Order of two Bloch levels at Γ in an orthorhombic lattice with space group Pnma

A particle in the infinite continuum has H = −∇² + V, with

V = −2 C₁ + 1.5 C₂ + 1.5 C₃
C₁ = cos x cos z
C₂ = sin y sin z
C₃ = sin 2x sin y

The coordinates are the phases bᵢ·r of the cell's reciprocal basis, so ∇² = ∂x² + 1.5∂y² + 0.5∂z², with energies in units of ħ²b₁²/2m. Reciprocal vectors G = (h, j, l) have integer entries, and |G|² = h² + 1.5j² + 0.5l².

At Bloch vector k = (0, 0, 0), sector A is even under (x, y, z) → (x, −y + π, z) and (x + π, y, −z + π), and odd under (−x + π, y + π, z + π). Sector B is even under (x, −y + π, z), and odd under (−x + π, −y, z + π) and (x + π, −y + π, −z + π). Bound their lowest levels, E_A and E_B, and Δ = E_B − E_A.

Bounds are rounded outwards (lower ones down, upper ones up). Percentages and bounds on Δ come from the printed numbers.

Term by term V ≥ −(2×1 + 1.5×1 + 1.5×1) = −5, and subdividing the cell proves V ≥ v = −3.64.

Sector A has symmetrized waves of kinetic energy 0.5, 1.5, 1.5, …, of which nine are needed.

function | kinetic energy t | mean square
f₁ = sin z | 0.5 | 1/2
f₂ = sin y | 1.5 | 1/2
f₃ = cos x sin y cos z | 3 | 1/8
f₄ = cos x sin 2z | 3 | 1/4
f₅ = sin y cos 2z | 3.5 | 1/4
f₆ = sin 2x | 4 | 1/2
f₇ = sin 2x sin y sin z | 6 | 1/8
f₈ = cos 2y sin z | 6.5 | 1/4
f₉ = sin 2x cos 2y | 10 | 1/4

C₁f₁ = (1/2) f₄
C₂f₁ = (1/2) f₂ − (1/2) f₅
C₃f₁ = f₇
Vf₁ = 0.75 f₂ − f₄ − 0.75 f₅ + 1.5 f₇
C₁f₂ = f₃
C₂f₂ = (1/2) f₁ − (1/2) f₈
C₃f₂ = (1/2) f₆ − (1/2) f₉
Vf₂ = 0.75 f₁ − 2 f₃ + 0.75 f₆ − 0.75 f₈ − 0.75 f₉

So f₁ has energy θ = 0.5, and squared couplings (after normalization) w₂ = 0.75² = 0.5625, w₄ = 1²/2 = 0.5, w₅ = 0.75²/2 = 0.28125 and w₇ = 1.5²/4 = 0.5625. Orthogonal to f₁ and f₂, H ≥ t + v ≥ 1.5 − 3.64 = −2.14. So E = −2.15 is a lower bound if the Schur complement of H − E on f₁ and f₂ is nonnegative. Each other function lowers that by at most the product of its couplings over t + v − E, which leaves 1/2 × [[a, b], [b, c]], with
a = 2.65 − 0.5/1.51 − 0.28125/2.01 − 0.5625/4.51 ≥ 2.054
c = 3.65 − 1/1.51 − 0.5625/2.51 − 0.28125/5.01 − 0.28125/8.51 ≥ 2.674
b = 0.75
As a > 0 and ac ≥ b², E_A ≥ −2.15. From above, f₁ + u f₂ has energy (0.5 + 1.5 u + 1.5 u²)/(1 + u²), and u = −0.54 gives E_A ≤ 0.10.

Sector B starts at t = 0.5, 1, 1.5, …, of which nine are needed.

function | t | mean square
g₁ = cos z | 0.5 | 1/2
g₂ = cos x | 1 | 1/2
g₃ = sin x sin y | 2.5 | 1/4
g₄ = cos x sin y sin z | 3 | 1/8
g₅ = cos x cos 2z | 3 | 1/4
g₆ = sin y sin 2z | 3.5 | 1/4
g₇ = cos 2x cos z | 4.5 | 1/4
g₈ = sin 2x sin y cos z | 6 | 1/8
g₉ = sin 3x sin y | 10.5 | 1/4

C₁g₁ = (1/2) g₂ + (1/2) g₅
C₂g₁ = (1/2) g₆
C₃g₁ = g₈
Vg₁ = −g₂ − g₅ + 0.75 g₆ + 1.5 g₈
C₁g₂ = (1/2) g₁ + (1/2) g₇
C₂g₂ = g₄
C₃g₂ = (1/2) g₃ + (1/2) g₉
Vg₂ = −g₁ + 0.75 g₃ + 1.5 g₄ − g₇ + 0.75 g₉

Here θ = 0.5, and w₂ = 1² = 1, w₅ = 1²/2 = 0.5, w₆ = 0.75²/2 = 0.28125 and w₈ = 1.5²/4 = 0.5625. Keeping g₁ and g₂, with E = −2.15 below 1.5 − 3.64:
a = 2.65 − 0.5/1.51 − 0.28125/2.01 − 0.5625/4.51 ≥ 2.054
c = 3.15 − 0.28125/1.01 − 0.5625/1.51 − 0.5/3.01 − 0.28125/9.01 ≥ 2.301
b = −1
As a > 0 and ac ≥ b², E_B ≥ −2.15. From above, g₁ + u g₂ has energy (0.5 − 2 u + u²)/(1 + u²), and u = 0.78 gives E_B ≤ −0.28.

So far −2.25 ≤ Δ ≤ 1.87, which leaves the order open. Now let P project on a sector's n functions of least kinetic energy, listed above or not. Ritz's upper bound ignores the rest. Schur's lower bound keeps the couplings to them, but lowers V to −3.64 among them. Aronszajn's lowers W = V + 3.64 ≥ 0 to WP(PWP)⁻¹PW, and also bounds the second level, which Temple's inequality needs.

sector | n | Ritz (upper) | Schur | Aronszajn | Temple | (upper − best lower)/splitting | time
A | 1 | 0.50 | −2.38 | −2.20 | no bound | 848% | 5 ms
A | 3 | 0.10 | −1.40 | −1.08 | no bound | 371% | 5 ms
A | 7 | −0.21 | −0.50 | −0.45 | −1.48 | 75% | 6 ms
A | 16 | −0.330 | −0.369 | −0.365 | −0.567 | 11% | 6 ms
A | 39 | −0.3545 | −0.3569 | −0.3567 | −0.3827 | 0.69% | 10 ms
A | 88 | −0.356368 | −0.356397 | −0.356397 | −0.357027 | 0.0091% | 22 ms
A | 194 | −0.35639386 | −0.35639392 | −0.35639392 | −0.35639589 | 1.9×10⁻⁵% | 93 ms
B | 1 | 0.50 | −2.97 | −2.69 | no bound | 1002% | 5 ms
B | 3 | −0.28 | −1.70 | −1.36 | no bound | 339% | 5 ms
B | 7 | −0.52 | −0.86 | −0.80 | −1.61 | 88% | 6 ms
B | 16 | −0.649 | −0.687 | −0.684 | −0.851 | 11% | 7 ms
B | 36 | −0.6731 | −0.6751 | −0.6750 | −0.6926 | 0.60% | 10 ms
B | 81 | −0.674679 | −0.674726 | −0.674724 | −0.675498 | 0.014% | 20 ms
B | 182 | −0.67471952 | −0.67471969 | −0.67471969 | −0.67472447 | 5.3×10⁻⁵% | 68 ms

Hence −0.31832583 ≤ Δ ≤ −0.31832560, and B is lower. Among all the levels at this k (uncertified), E_A is band 3 and E_B is band 2.

First-order perturbation theory gives Δ = 0, missing the splitting. Second order gives 0.5 − 0.5625/1 − 0.5/2.5 − 0.28125/3 − 0.5625/5.5 ≈ −0.459 for A, which is provably too low, by about 32% of |Δ|. For B it gives 0.5 − 1/0.5 − 0.5/2.5 − 0.28125/3 − 0.5625/5.5 ≈ −1.896, which is provably too low, by about 384% of |Δ|.

Against E_A ≈ −0.356, at n = 7 the Ritz value, −0.213, is 0.143 too high and the Schur bound, −0.498, is 0.142 too low. The omitted part of the state has mean kinetic energy 6.3 and mean potential −1.1 (uncertified), where the bound assumes −3.64. Giving every omitted function the least of their kinetic energies, 4.5, makes the Schur bound −0.765, which multiplies its error by 2.9. Using the floor −5 instead makes the Schur bound −0.954, which multiplies its error by 4.2.